Sums of squares for a spin-½ chain with XXZ, ZXX, YXY and Z terms

Each site n ∈ ℤ has a spin ½, with Pauli matrices Xₙ, Yₙ, Zₙ, and

H = Σₙ [−XₙXₙ₊₁Zₙ₊₂ − ZₙXₙ₊₁Xₙ₊₂ + 1.5 YₙXₙ₊₁Yₙ₊₂ + 2 Zₙ].

Bound the ground-state energy per site, e, by writing H as a constant plus squares.

Bounds are rounded outwards (lower ones down, upper ones up), but values after ≈ are rounded to the nearest. Gaps come from the printed numbers.

Term by term, e ≥ −5.5. Anticommuting terms do better, with a term shared among its translates where that helps: (−0.5Z₁X₂X₃ − 0.5Z₂X₃X₄ + 1.5Y₃X₄Y₅ + 2Z₃)² = 6.75 and (−(1/3)X₁X₂Z₃ − (1/3)X₂X₃Z₄ − (1/3)X₃X₄Z₅)² = 1/3, so e ≥ −√6.75 − √(1/3) ≥ −3.176.

A square A†A has a nonnegative mean, and a Pauli string's lies in [−1, 1]. Write ≃ for equality once summed over translates.
A = 6 + 4Z₃ + 3Y₁X₂Y₃ − 2X₂X₃Z₄ − 2X₃X₄Z₅ has A†A = 69 + 48Z₃ + 36Y₁X₂Y₃ − 24X₂X₃Z₄ − 24X₃X₄Z₅ ≃ 69 + 48Z₁ − 48X₁X₂Z₃ + 36Y₁X₂Y₃.
B = 6 + 4Z₃ − 2Z₁X₂X₃ − 2Z₂X₃X₄ + 3Y₃X₄Y₅ has B†B = 69 + 48Z₃ − 24Z₁X₂X₃ − 24Z₂X₃X₄ + 36Y₃X₄Y₅ ≃ 69 + 48Z₁ + 36Y₁X₂Y₃ − 48Z₁X₂X₃.
The summand of H is then ≃ (1/48) A†A + (1/48) B†B − 23/8, so e ≥ −23/8 ≈ −2.8750.

Matrix-product states of bond dimension χ give e ≤ −2.537 (χ = 2), −2.565 (χ = 4) and −2.568 (χ = 8 to 32). From its unrounded means, the best has ⟨A†A⟩ = 7.35 and ⟨B†B⟩ = 7.35. With their weights these contribute 0.153 + 0.153 = 0.306, which up to rounding is its excess over −23/8. The best product state found has −2.177, which puts the correlation energy at about 0.391. Gaps to −2.568 below are fractions of that.

A semidefinite program finds the best squares built from all strings, of limited length, in a window of sites, with leftover terms of H bounded by their size:

most factors | most sites spanned | window | strings | e ≥ | gap | time
1 | 1 | 4 | 13 | −5.5 | 750% | 0.02 s
1 | 1 | 12 | 37 | −5.5 | 750% | 0.03 s
2 | 2 | 4 | 40 | −2.919 | 90% | 0.04 s
2 | 2 | 10 | 112 | −2.831 | 67% | 0.4 s
2 | 3 | 6 | 100 | −2.618 | 13% | 0.3 s
3 | 3 | 4 | 112 | −2.847 | 71% | 0.2 s
3 | 3 | 6 | 208 | −2.591 | 5.9% | 3 s
2 | 3 | 10 | 184 | −2.598 | 7.7% | 3 s

So −2.591 ≤ e ≤ −2.568. The lower bound comes from the row (3, 3, 6), by a separate certificate that is not printed. The row (2, 3, 6) falls from −2.618 to −2.647 when the squares may not use Xₙ anywhere, −2.642 without Yₙ, −2.630 without YₙYₙ₊₂, −2.630 without XₙXₙ₊₁, −2.628 without XₙZₙ₊₁, −2.628 without ZₙXₙ₊₁, −2.627 without YₙXₙ₊₁ and −2.627 without XₙYₙ₊₁. Other strings, which it uses no more than these, were not tested.

uncertified mean | best row's optimum | trial state
XₙXₙ₊₁Zₙ₊₂ | 0.311 | 0.309
ZₙXₙ₊₁Xₙ₊₂ | 0.311 | 0.309
YₙXₙ₊₁Yₙ₊₂ | −0.298 | −0.238
Zₙ | −0.761 | −0.797